Two-mode Dicke model of 50 + 10 qubits with a direct dipole coupling

Qubits with Pauli matrices X, Y, Z form groups of N = 50 and 10, and Σₛ sums over group s. They couple to two untruncated modes through q = a + a†, q′ = b + b† and yₛ = ΣₛXᵢ/√Nₛ. In units of a's quantum,
H = a†a + 4b†b + 0.125Σ₁Zᵢ + 0.25Σ₂Zᵢ + 0.5qy₁ + 0.2qy₂ − 0.25q′y₁ + 0.2q′y₂ + 0.25y₁².
Enclose the ground energy E over all spin sectors, and ⟨q²⟩.

Bounds are rounded outwards (lower ones down, upper ones up), and product states' energies are rounded up. Gaps come from the printed numbers.

With |A|² = A†A, a†a = |a − a†|²/4 + q²/4 − 1/2, so the commuting coordinates x = (q, q′, y₁, y₂) have the potential xᵀKx/4, with K = [1, 0, 1, 0.4; 0, 4, −0.5, 0.4; 1, −0.5, 1, 0; 0.4, 0.4, 0, 0]. The qubits' splittings are Δ = 0.25, 0.5. If each group were an oscillator (Holstein–Primakoff), the squared frequencies would be the eigenvalues of diag(1, 4, 0.25, 0.5)(K + diag(0, 0, 0.25, 0.5)), so z⁴ − 17.5625z³ + 24.740625z² − 4.228125z − 0.1325 = 0 and z ≈ −0.0270, 0.232, 1.32, 16.0. A negative root means that ⟨X⟩ = 0 is unstable at large N, so there is no estimate. A product state with ⟨X⟩ = 0.548, 0.758, and each mode in its best Gaussian state, gives E ≤ −8.831. Ritz's method on 18480 permutation-symmetric states about it gives E ≤ −9.009, a gain of C ≈ 0.178.

From below, subtract |A|²/4 for one operator A on each mode and each qubit, as if the ground state were a Gaussian in x.
For a: A = (a − a†) + 0.919q + 0.002q′ + 0.891y₁ + 0.4y₂. Its commutator leaves (0.919 − 1)/2 = −0.0405.
For b: A = 2(b − b†) + 0.004q + 1.998q′ − 0.232y₁ + 0.181y₂. Its commutator leaves (3.996 − 4)/2 = −0.002.
For a qubit of group 1: A = −icY + 0.538(X − y₁/√50) + (0.356q − 0.046q′ + 0.618y₁ − 0.234y₂)/√50. Its own X has the weight 0.538 + (0.618 − 0.538)/50 = 0.5396, so c = 0.25/0.5396 ≈ 0.46331 makes the commutator supply 0.125Z. In the sum over the group, Σ(X − y/√N)² = N − y² and its cross terms cancel, so the group costs 50(c² + 0.538²)/4 ≤ 6.302.
For a qubit of group 2: A = −icY + 0.867(X − y₂/√10) + (0.162q + 0.036q′ − 0.238y₁ + 0.708y₂)/√10. Its own X has the weight 0.867 + (0.708 − 0.867)/10 = 0.8511, so c = 0.5/0.8511 ≈ 0.58748, and the cost is 10(c² + 0.867²)/4 ≤ 2.743.
Let W's rows be the linear forms in x that end each A. What is left of K is
K + diag(0, 0, 0.538², 0.867²) − WᵀW = [0.002443, 0.000714, 0.000647, 0.000284; 0.000714, 0.00458, −0.00125, 0.00131; 0.000647, −0.00125, 0.003171, −0.001292; 0.000284, 0.00131, −0.001292, 0.002908].
That is positive semidefinite, with the nonzero pivots 0.0024, 0.0044, 0.0025, 0.0022, so E ≥ −0.0405 − 0.002 − 6.302 − 2.743 = −9.0875.

With more digits, and with parts of W left out:
restriction | lower bound | gap/C | time
no x in the modes' A (adiabatic) | −11.394 | 13 | 20 ms
W diagonal | −10.284 | 7.2 | 20 ms
no q or q′ in the qubits' A | −9.116 | 0.60 | 20 ms
no y in the modes' A | −9.486 | 2.7 | 20 ms
no restriction | −9.070 | 0.34 | 20 ms

Re-optimized squares give H + 0.01q² ≥ −8.901 and H − 0.01q² ≥ −9.338. Subtracting E ≤ −9.009 and dividing shows 10.8 ≤ ⟨q²⟩ ≤ 32.9 in the ground state, where a's vacuum has 1.

With one thing changed, and C taken afresh in each row:
change | product state's ⟨X⟩ | its energy | oscillator estimate | E | gap/C
mode–qubit couplings × 0.25 | 0, 0 | −8.50000 | −8.60272 | [−8.60278, −8.60248] | 0.0029
× 0.5 | 0, 0 | −8.50000 | −8.62638 | [−8.62640, −8.62614] | 0.0021
× 0.75 | 0, 0 | −8.50000 | −8.67639 | [−8.67623, −8.67594] | 0.0016
× 1.5 | 0.99, 0.975 | −28.0371 | unstable | [−28.0652, −28.0440] | 3.1
× 2 | 0.998, 0.992 | −58.6366 | unstable | [−58.6491, −58.6385] | 5.6
each N × 4 | 0.517, 0.742 | −35.861 | unstable | [−36.105, −36.042] | 0.35
each N × 20 | 0.509, 0.737 | −180.043 | unstable | [−180.289, −180.225] | 0.35